A waveguide of width 4 with two bulges

x | 0 | 1 | 3 | 6 | 12 | 14 | 18 | 20 | 23 | 24
ceiling | 4 | 5 | 7 | 8 | 7 | 2 | 3 | 0 | 0 | −2
floor | 0 | 1 | 2 | 1 | 2 | 0 | −2 | −3 | −4 | −6

Two hard walls run straight between these heights, and level beyond them. Bound the eigenvalues λₙ of −∇² below the continuum.

Bounds are rounded outwards (lower ones down, upper ones up), and all levels with the potential V are rounded down. Gaps and percentages come from the printed numbers, and those over 300% keep two significant digits.

The continuum's edge is π²/16 = 0.6168503. A cross-section of width w costs at least V = π²/w², so the lowest level of −f″ + Vf is a lower bound. Trial states f(x) times the local transverse ground state instead see W = V + (π²(a² + ab + b²)/3 + (a − b)²/4)/w², where a and b are the floor's and ceiling's slopes. So every level of −f″ + Wf is an upper bound (Born–Huang).

x | w | a, b | Ww²
0 to 1 | 4 | 1, 1 | 2π² = 19.74
1 to 3 | 4 to 5 | 1/2, 1 | 19π²/12 + 1/16 = 15.69
3 to 6 | 5 to 7 | −1/3, 1/3 | 28π²/27 + 1/9 = 10.35
6 to 12 | 7 to 5 | 1/6, −1/6 | 109π²/108 + 1/36 = 9.989
12 to 14 | 5 to 2 | −1, −5/2 | 17π²/4 + 9/16 = 42.51
14 to 18 | 2 to 5 | −1/2, 1/4 | 17π²/16 + 9/64 = 10.63
18 to 20 | 5 to 3 | −1/2, −3/2 | 25π²/12 + 1/4 = 20.81
20 to 23 | 3 to 4 | −1/3, 0 | 28π²/27 + 1/36 = 10.26
23 to 24 | 4 | −2, −2 | 5π² = 49.35

At the energy edge − κ², the solution that decays on the left starts with f′/f = κ. By Sturm, a level lies lower exactly if f has a node or ends with f′/f < −κ. In unit steps, integrate with each step's least V at κ = 0.57, and with its largest W at κ = 0.5. The integration carries unrounded values.

to x | w there | least V | f′/f | largest W | f′/f
1 | 4 | 0.617 | 0.570 | 1.234 | 0.848
2 | 9/2 | 0.487 | 0.491 | 0.981 | 0.796
3 | 5 | 0.395 | 0.400 | 0.775 | 0.679
4 | 17/3 | 0.307 | 0.297 | 0.414 | 0.435
5 | 19/3 | 0.246 | 0.193 | 0.322 | 0.270
6 | 7 | 0.201 | 0.083 | 0.258 | 0.123
7 | 20/3 | 0.201 | −0.010 | 0.225 | −0.024
8 | 19/3 | 0.222 | −0.082 | 0.249 | −0.150
9 | 6 | 0.246 | −0.141 | 0.277 | −0.286
10 | 17/3 | 0.274 | −0.185 | 0.311 | −0.484
11 | 16/3 | 0.307 | −0.207 | 0.351 | −0.975
12 | 5 | 0.347 | −0.192 | 0.400 | −26.2
13 | 7/2 | 0.395 | −0.114 | 3.470 | node
14 | 2 | 0.806 | 0.362 | 10.627 | –
15 | 11/4 | 1.305 | 0.887 | 2.657 | –
16 | 7/2 | 0.806 | 0.754 | 1.405 | –
17 | 17/4 | 0.546 | 0.583 | 0.868 | –
18 | 5 | 0.395 | 0.436 | 0.588 | –
19 | 4 | 0.395 | 0.377 | 1.301 | –
20 | 3 | 0.617 | 0.500 | 2.312 | –
21 | 10/3 | 0.888 | 0.705 | 1.140 | –
22 | 11/3 | 0.734 | 0.675 | 0.924 | –
23 | 4 | 0.617 | 0.602 | 0.763 | –
24 | 4 | 0.617 | 0.580 | 3.084 | –

The first ends above −0.57 with no node, so no level is below 0.2919. The second has a node, so λ₁ ≤ 0.3669. These and finer steps give these levels, where with V only the first is a bound:

step | levels with V | with W
1 | 0.2995, 0.4863 | 0.3609
1/4 | 0.3135, 0.5134 | 0.3430, 0.61262
1/32 | 0.3180, 0.5215 | 0.3384, 0.6049

Cutting off a lead 1.5 widths down with a Robin wall of coefficient κ leaves a tail that costs at least its threshold minus κ². So λₙ is at least the smaller of that and the cut region's n-th level, which finite elements bound by Lehmann–Goerisch. The same functions, with tails that decay at the rate κ, give upper bounds. Binding is the edge minus the upper bound.

n | κ | lower | upper | binding/edge | gap/binding
1 | 0.5318 | 0.333940 | 0.333941 | 45.9% | 0.00035%
2 | 0.165 | 0.589608 | 0.589615 | 4.42% | 0.026%

Neumann cuts at x = 0 and 24 leave level 3 at or above 0.8579, so exactly two levels lie below the edge. Of the binding energies of the first two, in steps of 1/32, V gives 106% and 350%, and W gives 98% and 44%.